A static Holstein distortion of the spinless t–V model on the distorted diamond chain at n = 1/2

Spinless fermions move on an infinite one-dimensional lattice with sites A, B, C, D, E and F in each cell. Each cell's bonds, with the far end's cell offset in brackets, are of two types:
  α (strong sides): A–B, C–D, D–E, F–A(1), with t = 1, V = −1
  β (weak sides): A–C, B–D, D–F, E–A(1), with t = 0.7, V = −0.7
Coordination numbers are 4 for A and D, and 2 for B, C, E and F.

  H = Σ_bonds [−t T_ij + V q_i q_j],

with T_ij = c†_i c_j + h.c. and q_i = n_i − ½. There are n = 1/2 fermions per site, or 3 per cell, and e is the ground-state energy per site. A static distortion adds u n_i to H on B and F, and subtracts it on C and E, at an elastic cost Ku² per site, with |u| ≤ 4. For which K does the minimum of Φ = e(u) + Ku² provably lie at u ≠ 0, and where?

Bounds on e, Φ and |u| are rounded outwards (lower ones down, upper ones up), and the limits on K down. Gaps come from the printed numbers.

Lower bounds come from Anderson's argument. In a symmetry-averaged state equivalent terms have equal means, so one cell of H − μ Σ q_i has the same mean as any cluster operator h with the same total coefficient for each type of term. That mean is at least the lowest level of h over all particle numbers. The equivalent sites are A ~ D and B ~ C ~ E ~ F. At u ≠ 0 only the symmetries that keep the distortion count, so some types split. The coefficients are optimized on the sites C0 D0 E0 F0 A1 B1, and then on A0 B0 C0 D0 E0 F0 A1 B1 C1 D1 E1 F1 A2, there with T_ij and q_i q_j allowed on further pairs, in 3 s a point. Sites are named by position, so B1 is site B of cell 1. Upper bounds are from matrix-product states of bond dimension up to 56. The gap between the two is given relative to the energy 0.4845 that the undistorted trial state gains over uncorrelated sites, filled at random. At u = 0 these have energy 0.

At u = 0, with sites numbered from 1 as listed, the coefficients on six sites round to
  h = −1.39(T_12 + T_56)/2 − 2.61(T_23 + T_45)/2 − 2.8(T_24 + T_35)/2 − 2.28(q_1 q_2 + q_5 q_6)/2 − 1.72(q_2 q_3 + q_4 q_5)/2 − 2.8(q_2 q_4 + q_3 q_5)/2.
With 0, 1, 2, … fermions the lowest levels are about −1.70, −3.12, −3.193, −3.06, −3.193, −3.12, −1.70. The proved minimum gives e ≥ −3.1933/6 ≥ −0.5323.

At u = 2, the coefficients on six sites, at μ = 0, round to
  h = −1.67 T_45 − 0.33 T_56 − 0.33 T_12 − 1.67 T_23 − 1.4 T_35 − 1.4 T_24 − 1.23 q_4 q_5 − 0.77 q_5 q_6 − 0.77 q_1 q_2 − 1.23 q_2 q_3 − 1.4 q_3 q_5 − 1.4 q_2 q_4 + 3.82 q_4 + 0.18 q_6 − 0.18 q_1 − 3.82 q_3.
The levels are about −1.70, −5.224, −5.223, −5.179, −5.223, −5.224, −1.70. The proved minimum gives e ≥ −5.2237/6 ≥ −0.8707. A separate certificate, not shown, has less rounded coefficients, and its own minimum over all particle numbers gives −0.8705.

The table's other lower bounds, including all those on 13 sites, come from separate certificates that are not shown. Unless stated otherwise, what follows uses the better lower bound in each row.
u | lower bound, 6 sites | lower bound, 13 sites | upper bound | gap
0 | −0.5323 | −0.4948 | −0.4845 | 2.1%
0.25 | −0.5395 | −0.5063 | – | –
0.5 | −0.5607 | −0.5344 | −0.5261 | 1.7%
1 | −0.6373 | −0.6223 | −0.6147 | 1.6%
1.5 | −0.7448 | −0.7359 | −0.7269 | 1.9%
2 | −0.8705 | −0.8645 | −0.8593 | 1.1%
2.5 | −1.0071 | −1.0026 | −0.9962 | 1.3%
3 | −1.1507 | −1.1473 | −1.1419 | 1.1%
4 | −1.4515 | −1.4494 | – | –

The lattice distorts if some trial state has Φ below the lower bound at u = 0:
  u = 0.5: (−0.4948 + 0.5261)/0.5² proves it for K < 0.125
  u = 1: (−0.4948 + 0.6147)/1² proves it for K < 0.119
  u = 1.5: (−0.4948 + 0.7269)/1.5² proves it for K < 0.103
  u = 2: (−0.4948 + 0.8593)/2² proves it for K < 0.091
  u = 2.5: (−0.4948 + 0.9962)/2.5² proves it for K < 0.080
  u = 3: (−0.4948 + 1.1419)/3² proves it for K < 0.071
So u ≠ 0 for every K < 0.125. The bound from six sites would reach K < 0.086. If the trial energy at u = 0 were exact, the limit would be 0.166.

A symmetry reverses u, and e is concave in u since H is linear in it. So between grid points e lies above the chords of the lower bounds. At K = 0.1 the best trial state has Φ ≤ −0.6147 + 0.1 × 1² ≤ −0.5147.
range of u | slope of the chord | Φ is at least | verdict
0 to 0.25 | −0.046 | −0.5001 | excluded
0.25 to 0.5 | −0.1124 | −0.5094 | excluded
0.5 to 1 | −0.1758 | −0.5238 | possible
1 to 1.5 | −0.2272 | −0.5242 | possible
1.5 to 2 | −0.2572 | −0.5109 | excluded
2 to 2.5 | −0.2762 | −0.4645 | excluded
2.5 to 3 | −0.2894 | −0.3776 | excluded
3 to 4 | −0.3021 | −0.2473 | excluded
Solving for the crossings, and rounding outwards, leaves 0.57 ≤ |u| ≤ 1.45.

At K = 0.069, u = 2 gives Φ ≤ −0.5833, which leaves 1.55 ≤ |u| ≤ 2.28. At K = 0.2, u = 0 gives Φ ≤ −0.4845, which leaves |u| ≤ 0.5. At K = 0.6, u = 0 gives Φ ≤ −0.4845, which leaves |u| ≤ 0.18.